Three lower bounds compared for a well between two plateaus

(a) A particle on the line has H = −d²/dx² + V with V = 12 tanh⁴x − (1/4) tanh²x − 9 tanh x (ħ²/2m = 1). E₀ is its lowest energy. Bound E₀ by a solvable potential, by a factorization and by Temple's inequality.
(b) As in (a), with V = 12 tanh⁴x − 4 tanh²x − 9 tanh x.

Bounds are rounded outwards (lower ones down, upper ones up), and energy variances are rounded up. Gaps, percentages and ratios of misses come from the rounded numbers as printed.

(a) Put t = tanh x ∈ (−1, 1), so that t′ = 1 − t² and V = 12t⁴ − t²/4 − 9t, which tends to 83/4 on the left and 11/4 on the right.

The Rosen–Morse potential V₀ = 12t² − 9t has levels eₙ = 12 − (3 − n)² − (81/4)/(3 − n)² while 3 − n > 3√2/2, and a continuum from 3. Since
  V − V₀ + 19/6 = 12t⁴ − 49t²/4 + 19/6 = 12(t² − 49/96)² + 31/768 ≥ 0
min–max gives E₀ ≥ 3/4 − 19/6 = −29/12.

For real W(x), integrating ‖ψ′ + Wψ‖² by parts gives H = A†A + U, with A = d/dx + W and U = V + W′ − W². As A†A ≥ 0, E₀ ≥ inf U, and a number lies under U if the difference can be written with no negative term. With W = kt² + bt + a, U = (12 − k²)t⁴ − (2bk + 2k)t³ − (2ak + b² + b + 1/4)t² + (−2ab + 2k − 9)t + b − a², and inf U is largest near a = −1.58, b = 1.12 and k = 2.42. For W = 7t²/3 + 7t/6 − 19/12,
  W′ = −14t³/3 − 7t²/6 + 14t/3 + 7/6 and W² = 49t⁴/9 + 49t³/9 − 217t²/36 − 133t/36 + 361/144
  U = 59t⁴/9 − 91t³/9 + 83t²/18 − 23t/36 − 193/144
  U + 43/30 = (59/9)(t² − 91t/118 + 1/20)² + (1 − t)(271/3540 − 67t/1180) + 1/8850 ≥ 0
so E₀ ≥ −43/30 > −1.434.

Let E₁ be the bottom of the rest of the spectrum. The Rosen–Morse potential V₀ = 130t²/9 − 80t/9 has levels eₙ = 130/9 − (10/3 − n)² − (1600/81)/(10/3 − n)² while 10/3 − n > 2√10/3, and a continuum from 50/9. Since
  V − V₀ + 19/4 = 12t⁴ − 529t²/36 − t/9 + 19/4 = 12(t² − 5/8)² + (4/81)(t − 9/8)² + 83t²/324 ≥ 0
min–max gives E₁ ≥ 2369/441 − 19/4 = 1097/1764 > 1/2. If E₁ ≥ ρ, then (H − E₀)(H − ρ) ≥ 0, so a state of mean energy η < ρ and variance σ² gives Temple's bounds η − σ²/(ρ − η) ≤ E₀ ≤ η.

For ψ = φ = e^(2x) (sech x)^(7/2), (H + 1/2)ψ = (12t⁴ − 16t² + 5t)φ. Averaging over the normalized φ², (n + 7)⟨tⁿ⁺¹⟩ = n⟨tⁿ⁻¹⟩ + 4⟨tⁿ⟩, so ⟨t⟩ = 4/7, ⟨t²⟩ = 23/56, ⟨t³⟩ = 13/42, ⟨t⁴⟩ = 83/336, ⟨t⁵⟩ = 17/84, ⟨t⁶⟩ = 229/1344 and ⟨t⁸⟩ = 341/2688. Then
  (ψ, (H + 1/2)ψ) = ⟨12t⁴ − 16t² + 5t⟩ = 83/28 − 46/7 + 20/7 = −3/4
  ‖(H + 1/2)ψ‖² = ⟨144t⁸ − 384t⁶ + 120t⁵ + 256t⁴ − 160t³ + 25t²⟩ = 1023/56 − 458/7 + 170/7 + 1328/21 − 1040/21 + 575/56 = 31/28
so η = −1/2 − 3/4 = −5/4 and σ² = 31/28 − (3/4)² = 61/112. Thus E₀ ≥ −5/4 − (61/112)/(1/2 + 5/4) = −153/98 > −1.562.

So −1.434 ≤ E₀ ≤ −1.250, a gap of 6.9% of the zero-point energy (2.65). Numerically (uncertified) E₀ ≈ −1.2929. On the same scale the lower bounds −2.417, −1.434 and −1.562 miss it by 42%, 5.3% and 10%, and the upper by 1.6%. Here the factorization comes 0.2691/0.1411 ≈ 1.9 times closer than Temple's inequality.

(b) Put t = tanh x ∈ (−1, 1), so that t′ = 1 − t² and V = 12t⁴ − 4t² − 9t, which tends to 17 on the left and −1 on the right.

The Rosen–Morse potential V₀ = 35t²/4 − 15t/2 has levels eₙ = 35/4 − (5/2 − n)² − (225/16)/(5/2 − n)² while 5/2 − n > √15/2, and a continuum from 5/4. Since
  V − V₀ + 68/15 = 12t⁴ − 51t²/4 − 3t/2 + 68/15 = 12(t² − 7/12)² + (5/4)(t − 3/5)² ≥ 0
min–max gives E₀ ≥ 1/4 − 68/15 = −257/60.

With W = bt² + a, U = (12 − b²)t⁴ − 2bt³ − (2ab + 4)t² + (2b − 9)t − a², and inf U is largest near a = −1.65 and b = 3.12. For W = 25t²/8 − 33/20,
  W′ = 25t/4 − 25t³/4 and W² = 625t⁴/64 − 165t²/16 + 1089/400
  U = 143t⁴/64 − 25t³/4 + 101t²/16 − 11t/4 − 1089/400
  U + 51/16 = (143/64)(t² − 200t/143 + 2/5)² + (25/172)(t − 43/50)² + 2219t²/245960 ≥ 0
so E₀ ≥ −51/16 > −3.188.

The Rosen–Morse potential V₀ = 63t²/4 − 35t/4 has levels eₙ = 63/4 − (7/2 − n)² − (1225/64)/(7/2 − n)² while 7/2 − n > √70/4, and a continuum from 7. Since
  V − V₀ + 42/5 = 12t⁴ − 79t²/4 − t/4 + 42/5 = 12(t² − 5/6)² + (1/4)(t − 1/2)² + 1/240 ≥ 0
min–max gives E₁ ≥ 103/16 − 42/5 = −157/80 > −2.

For ψ = φ = e^(3x) sech⁴x, (H + 5)ψ = (12t⁴ − 24t² + 15t)φ. Averaging over the normalized φ², (n + 8)⟨tⁿ⁺¹⟩ = n⟨tⁿ⁻¹⟩ + 6⟨tⁿ⟩, so ⟨t⟩ = 3/4, ⟨t²⟩ = 11/18, ⟨t³⟩ = 31/60, ⟨t⁴⟩ = 74/165, ⟨t⁵⟩ = 157/396, ⟨t⁶⟩ = 305/858 and ⟨t⁸⟩ = 1897/6435. Then
  (ψ, (H + 5)ψ) = ⟨12t⁴ − 24t² + 15t⟩ = 296/55 − 44/3 + 45/4 = 1297/660
  ‖(H + 5)ψ‖² = ⟨144t⁸ − 576t⁶ + 360t⁵ + 576t⁴ − 720t³ + 225t²⟩ = 30352/715 − 29280/143 + 1570/11 + 14208/55 − 372 + 275/2 = 6077/1430
so η = −5 + 1297/660 = −2003/660 and σ² = 6077/1430 − (1297/660)² < 0.388. Thus E₀ ≥ −2003/660 − 0.388/(−2 + 2003/660) > −3.410.

So −3.188 ≤ E₀ ≤ −3.034, a gap of 7.3% of the binding energy (2.10 below the continuum at −1). Numerically (uncertified) E₀ ≈ −3.1009. On the same scale the lower bounds −4.284, −3.188 and −3.410 miss it by 56%, 4.1% and 15%, and the upper by 3.2%. Here the factorization comes 0.3091/0.0871 ≈ 3.5 times closer than Temple's inequality.